Choosing moments to bound the energy of a C₁₂H₁₂ non-Kekulé diradical with one pentagon in the Hubbard model

The molecule is C₁₂H₁₂, with the SMILES [CH2]C1=CC(=CC=CC=C)C=C1[CH2]. Its 12 carbons, numbered in that order, have one π orbital each, and the 12 bonds are 1–2–…–9, 10–11–12, 2–11 and 4–10. The Hamiltonian is H = −t Σ hᵢⱼ + U Σ nᵢ↑nᵢ↓, where hᵢⱼ = Σσ (c†ᵢσ cⱼσ + h.c.) hops along a bond. Here t = 1 and U = 1, so energies are in units of t.

E₀ is the lowest energy of this finite lattice model with 12 π electrons. Which of nine families of constraints raise a lower bound on it most cheaply?

Bounds are rounded outwards (lower ones down, upper ones up). Unless stated otherwise, gaps and percentages come from the printed numbers.

The Hückel levels are −2.305, −1.777, −1.357, −1, −0.778, 0 (twice), 0.559, 1, 1.633, 2 and 2.025, so 12 free electrons leave an open shell, with two in the two orbitals at 0, at a total of −14.43. With the interaction, the best determinant found, with Sᶻ = 1, gives E₀ ≤ −11.6031, and a Lanczos vector of spin 1 over 853,776 determinants gives E₀ ≤ −11.7989. Their difference, 0.1958, serves as the correlation energy.

A ground state makes the matrix ⟨A†B⟩ positive semidefinite for A, B in any list of operators, and has ⟨A†(Σnᵢ − 12)⟩ = 0, so the least ⟨H⟩ under these conditions is a lower bound. The first list has 1, cᵢσ, nᵢ, nᵢ↑nᵢ↓, cᵢ↑cᵢ↓, the spins Sᵢ and their adjoints. Averaging over spin rotations and the symmetry (1↔12, 2↔11, 3↔10) leaves 309 unknown moments, and the bound is −14.4176. No state has the optimal moments found. They make atom 2 empty, single and double with probabilities p₀ = 0.000, p₁ = 1.000 and p₂ = 0.000, for which Cauchy–Schwarz limits √(⟨h₁₂⟩² + ⟨h₂₃⟩² + ⟨h₂,₁₁⟩²) to √(8p₁)(√p₀ + √p₂) = 0.00, yet they have √(1.492² + 1.077² + 0.684²) = 1.96.

At atom 2 the equations of motion are
  [c₂↑, H] = −c₁↑ − c₃↑ − c₁₁↑ + n₂↓c₂↑,
  [n₂↓c₂↑, H] = n₂↓c₂↑ − (n₂↓c₁↑ − S⁻₂c₁↓ + c†₁↓c₂↑c₂↓) − (n₂↓c₃↑ − S⁻₂c₃↓ + c†₃↓c₂↑c₂↓) − (n₂↓c₁₁↑ − S⁻₂c₁₁↓ + c†₁₁↓c₂↑c₂↓).
They suggest some of these nine candidates, each taken together with adjoints, spin-rotated images and i ↔ j:
- Hubbard operators: nᵢ↓cᵢ↑ on the 12 atoms
- bond hops: c†ᵢσ cⱼσ′ on the 12 bonds
- spin-dressed electrons: Sᶻᵢcⱼ↑ + S⁻ᵢcⱼ↓ on the 12 bonds
- charge-dressed electrons: nᵢcⱼ↑ on the 12 bonds
- pair-dressed holes: c†ⱼ↓cᵢ↑cᵢ↓ on the 12 bonds
- exchange operators: Sᵢ·Sⱼ on the 12 bonds
- assisted hops: Σσ (nᵢ,−σ − ½)c†ᵢσ cⱼσ on the 12 bonds
- distant spin dressings: Sᶻᵢcₖ↑ + S⁻ᵢcₖ↓ on the 15 pairs i, k two bonds apart
- three-site density matrices: ρ ⪰ 0 on the 15 connected triples

Each round tries every candidate left. The table gives the share of the remaining gap that it closes, and in brackets the moments that it adds. Of those that close at least 2% and a third of the round's largest share, the best per added moment is kept. A row ends when its family is kept. We stop after six rounds. Figures for sets whose bounds aren't printed use unrounded values.

candidate | round 1 | round 2 | round 3 | round 4 | round 5 | round 6
Hubbard operators | 85% (123)
bond hops | 71% (384) | 0.3% (367) | 3% (338) | 5% (298) | 10% (259)
spin-dressed electrons | 0% (312) | 57% (426)
charge-dressed electrons | 54% (312) | 12% (426) | 10% (663) | 7% (914) | 14% (818) | 9% (818)
pair-dressed holes | 47% (294) | 9% (417) | 6% (654) | 5% (908) | 19% (802) | 15% (802)
exchange operators | 0% (188) | 0% (188) | 0% (188) | 0% (166) | 0% (137) | 0.2% (194)
assisted hops | 37% (645) | 0% (609) | 0.1% (609) | 1% (609) | 0% (436) | 2% (664)
distant spin dressings | 0% (408) | 44% (536) | 34% (825)
three-site density matrices | 64% (709) | 14% (654) | 15% (548) | 9% (510)

round | added | moments | largest block | seconds for the kept set | E₀ ≥ | gap/correlation energy
1 | Hubbard operators | 432 | 18 | 0.3 | −12.1861 | 198%
2 | spin-dressed electrons | 858 | 35 | 1.1 | −11.9652 | 85%
3 | distant spin dressings | 1683 | 54 | 4.4 | −11.9079 | 56%
4 | three-site density matrices | 2193 | 54 | 10 | −11.8976 | 50%
5 | bond hops | 2452 | 54 | 13 | −11.8878 | 45%
6 | pair-dressed holes | 3254 | 71 | 23 | −11.8745 | 39%

The spin-dressed electrons work together with the Hubbard operators: they raise the bound by under 0.001 in round 1, but by 0.2209 in round 2. Once the Hubbard operators are in, the gain from bond hops falls from 1.850 to under 0.001. Leaving one family out of the final set multiplies its gap by 1.93 (Hubbard operators), 2.1 (spin-dressed electrons), 1.45 (distant spin dressings), 1.22 (three-site density matrices), 1.06 (bond hops) and 1.18 (pair-dressed holes).

Here are some uncertified moments of the optima found, beside the symmetry-averaged trial state's. Spin correlations are left out where the energy needn't fix them yet.

moment | round 1 | round 2 | round 6 | trial state
⟨n₁⟩ | 0.963 | 0.954 | 0.950 | 0.949
⟨n₂⟩ | 1.013 | 1.010 | 1.011 | 1.012
⟨n₃⟩ | 1.029 | 1.037 | 1.039 | 1.044
⟨n₄⟩ | 1.017 | 1.021 | 1.016 | 1.018
⟨n₅⟩ | 0.983 | 0.988 | 0.991 | 0.986
⟨n₁↑n₁↓⟩ | 0.110 | 0.130 | 0.142 | 0.152
⟨n₂↑n₂↓⟩ | 0.211 | 0.218 | 0.222 | 0.226
⟨n₃↑n₃↓⟩ | 0.154 | 0.189 | 0.199 | 0.213
⟨n₄↑n₄↓⟩ | 0.212 | 0.224 | 0.229 | 0.233
⟨n₅↑n₅↓⟩ | 0.147 | 0.178 | 0.184 | 0.192
⟨h₁₂⟩ | 1.436 | 1.423 | 1.440 | 1.455
⟨h₂₃⟩ | 1.071 | 1.074 | 1.073 | 1.067
⟨h₂,₁₁⟩ | 0.712 | 0.733 | 0.708 | 0.691
⟨h₃₄⟩ | 1.101 | 1.099 | 1.097 | 1.103
⟨h₄₅⟩ | 1.009 | 1.023 | 1.027 | 1.014
⟨S₁·S₂⟩ | – | −0.262 | −0.260 | −0.261
⟨S₂·S₃⟩ | – | −0.158 | −0.143 | −0.137
⟨S₂·S₁₁⟩ | – | −0.068 | −0.053 | −0.050
⟨S₃·S₄⟩ | – | −0.155 | −0.145 | −0.146

The mean occupations per one-electron orbital, each rounded on its own, are:

level | round 1 | round 2 | round 6 | trial state
−2.305 | 1.994 | 1.991 | 1.990 | 1.990
−1.777 | 1.990 | 1.987 | 1.986 | 1.987
−1.357 | 1.983 | 1.982 | 1.984 | 1.983
−1.000 | 1.968 | 1.973 | 1.972 | 1.976
−0.778 | 1.951 | 1.964 | 1.968 | 1.970
0.000 | 0.984 | 0.998 | 1.000 | 1.000
0.559 | 0.089 | 0.047 | 0.037 | 0.035
1.000 | 0.029 | 0.024 | 0.023 | 0.023
1.633 | 0.011 | 0.014 | 0.015 | 0.014
2.000 | 0.008 | 0.012 | 0.012 | 0.012
2.025 | 0.007 | 0.010 | 0.012 | 0.011

With the multipliers checked in interval arithmetic, the families kept give −11.8745 ≤ E₀ ≤ −11.7989. For other values of U, here is the bracket with the first list and Hubbard operators, and the share of it that one more family closes.

U | 2 | 4 | 8 | 16
E₀ ≤ | −9.627 | −6.600 | −3.775 | −1.967
E₀ ≥ | −10.411 | −7.886 | −5.096 | −2.854
bond hops | 2% | 4% | 3% | 1%
spin-dressed electrons | 56% | 55% | 59% | 64%
charge-dressed electrons | 14% | 16% | 18% | 16%
pair-dressed holes | 8% | 6% | 5% | 2%
exchange operators | 0% | 0% | 0% | 0%
assisted hops | 0% | 0% | 0% | 0%
distant spin dressings | 37% | 29% | 20% | 10%
three-site density matrices | 18% | 25% | 36% | 44%